Five strictly correlated electrons in a Gaussian dot with a dome-shaped core

In the continuous plane, five electrons have a density ρ that is the sum of a part ∝ (1 − r²/4) for r < 2, holding 2, and a part ∝ exp(−r²/9), holding 3. Pairs at distance d repel with w = 1/d. V is the least mean repulsion of any plan, a joint distribution of the 5 positions with density ρ.

Bounds on V and on integrals are rounded outwards (lower ones down, upper ones up), and percentages come from the printed numbers unless stated otherwise. The tangent's constant term is rounded down.

For a closed-form bound, project each position stereographically to a unit vector X in three dimensions, with r = 1.6 on the equator. Then 1/d = cc′/|X − X′| for c² = 3.2/(2.56 + r²). By its tangent in |X − X′|² near 1.6², 1/|X − X′| is at least 0.6933 + 0.2441 X·X′. The pair sums are squares of Σc and ΣcX less self-terms, and a mean square is at least the squared mean. With ∫ρc ≥ 3.751, ∫ρc² ≤ 3.079 and |∫ρcX| ≥ 0.54, this gives V ≥ ½[0.6933(3.751² − 3.079) + 0.2441(0.54² − 3.079)] ≥ 3.46.

Upper bounds. The mean number N(r) within r is 1, 2, … at r = 0.907, 1.37, 1.92, 3.14. Cut ρ into 2000 thin annuli of equal weight, deal them into 400 equally likely configurations, optimize each one's angles and rotate it at random. Placing electrons at N(r) = t, 1 + t, 2 + t, … for 0 < t < 1 gives V ≤ 3.6002, the zigzag t, 2 − t, 2 + t, 4 − t, 4 + t gives 3.5482, and annealing the deal gives 3.5404 (3 s).

Lower bounds. Suppose w ≥ g = u(r) + u(r′) + Σ_{l≤L} K_l(r, r′) cos lθ at all radii and mutual angles θ, where each kernel K_l is positive semidefinite. Summed over all pairs and self-pairs, its term is a sum of squared multipole moments, which average at least those of ρ (zero for l > 0). So V ≥ 4∫ρu + ½∬ρρK₀ − ½Σ∫ρK_l(r, r). A semidefinite program finds g in 18 radial splines, and interval arithmetic checks it everywhere, lowering it slightly where needed. Gaps to the best plan are relative to its repulsion:
L | unknowns | V ≥ | gap | time | g at r = r′ = 1.6
0 | 171 | 2.9642 | 16% | 5 s | 0.312
1 | 342 | 3.4733 | 1.9% | 7 s | 0.432 + 0.149 cos θ
2 | 513 | 3.5327 | 0.22% | 7 s | 0.482 + 0.211 cos θ + 0.041 cos 2θ
3 | 684 | no gain | 0.22% | 9 s | 0.482 + 0.211 cos θ + 0.041 cos 2θ
4 | 855 | 3.5329 | 0.21% | 9 s | 0.482 + 0.210 cos θ + 0.041 cos 2θ
Terms of g under 0.0005 in size are left out.

So 3.5329 ≤ V ≤ 3.5404. What follows is uncertified. In the best plan, multipole fluctuations account for 5% of the unrounded gap (l = 0), 22% (l = 1), 8% (l = 2), 3% (l = 3) and 4% (l = 4). The rest is any other l, w − g on the plan's pairs, and discretization.

The bound's derivative approximates the Kantorovich potential v = δV/δρ; a trap −v would balance the repulsion. The last three columns are averages over the best plan, for an electron at r and for the count within r:
r | N(r) | ρ | v − v(4.9) | r² × outward force | distance to nearest neighbour | count's variance
0.39 | 0.20 | 0.41 | 1.62 | 0.05 | 1.8 | 0.16
0.69 | 0.60 | 0.38 | 1.50 | 0.23 | 1.7 | 0.24
0.94 | 1.07 | 0.34 | 1.38 | 0.49 | 1.7 | 0.06
1.2 | 1.62 | 0.29 | 1.23 | 0.83 | 1.7 | 0.37
1.4 | 2.07 | 0.25 | 1.12 | 1.11 | 1.8 | 0.47
1.6 | 2.48 | 0.19 | 1.01 | 1.40 | 1.9 | 0.40
1.9 | 2.97 | 0.10 | 0.851 | 1.79 | 2.0 | 0.07
2.4 | 3.42 | 0.056 | 0.628 | 2.32 | 2.3 | 0.26
3 | 3.90 | 0.039 | 0.415 | 2.78 | 2.8 | 0.29
3.8 | 4.40 | 0.021 | 0.202 | 3.21 | 3.4 | 0.24
4.9 | 4.79 | 0.0074 | 0 | 3.54 | 4.3 | 0.16

How closely the rounded series for g follow w at r = r′ = 1.6 (rounded and not yet lowered, they can slightly exceed it):
θ | w | L = 1 | L = 2 | L = 4
15° | 2.394 | 0.576 | 0.721 | 0.720
30° | 1.207 | 0.561 | 0.685 | 0.684
45° | 0.817 | 0.537 | 0.631 | 0.630
60° | 0.625 | 0.507 | 0.567 | 0.567
75° | 0.513 | 0.471 | 0.501 | 0.501
90° | 0.442 | 0.432 | 0.441 | 0.441
105° | 0.394 | 0.393 | 0.392 | 0.392
120° | 0.361 | 0.358 | 0.356 | 0.357
150° | 0.324 | 0.303 | 0.320 | 0.321
180° | 0.312 | 0.283 | 0.312 | 0.313

Each program's dual is a relaxed pair distribution. In any plan 5 + 2⟨Σ_{i<j} cos lθ⟩ is a mean square, but these distributions need to keep it nonnegative only for l ≤ L:
l | L = 1 | L = 2 | L = 4 | plan
1 | 0.4 | 0.5 | 0.5 | 0.8
2 | −8 | 1.4 | 1.3 | 0.6
3 | 14 | 2.9 | 1.9 | 0.8
4 | 9 | 12 | 13 | 13
5 | −0.5 | 1.7 | −0.4 | 2.6
6 | 6 | 10 | 8 | 5

Some of the plan's configurations, as radii and angles from the outermost, with their repulsion before rounding:
3.1 at 0°, 2.2 at 92°, 1.8 at 273°, 1.5 at 182°, 0.28 at 21°: repulsion 3.72
3.3 at 0°, 2.8 at 102°, 1.5 at 279°, 1.3 at 184°, 0.48 at 44°: repulsion 3.62
4.1 at 0°, 2.7 at 109°, 1.5 at 284°, 1.2 at 187°, 0.63 at 40°: repulsion 3.53
5.8 at 0°, 2.1 at 100°, 1.8 at 274°, 0.96 at 184°, 0.75 at 12°: repulsion 3.42
3.9 at 0°, 3.5 at 129°, 1.2 at 297°, 1.1 at 193°, 0.86 at 62°: repulsion 3.43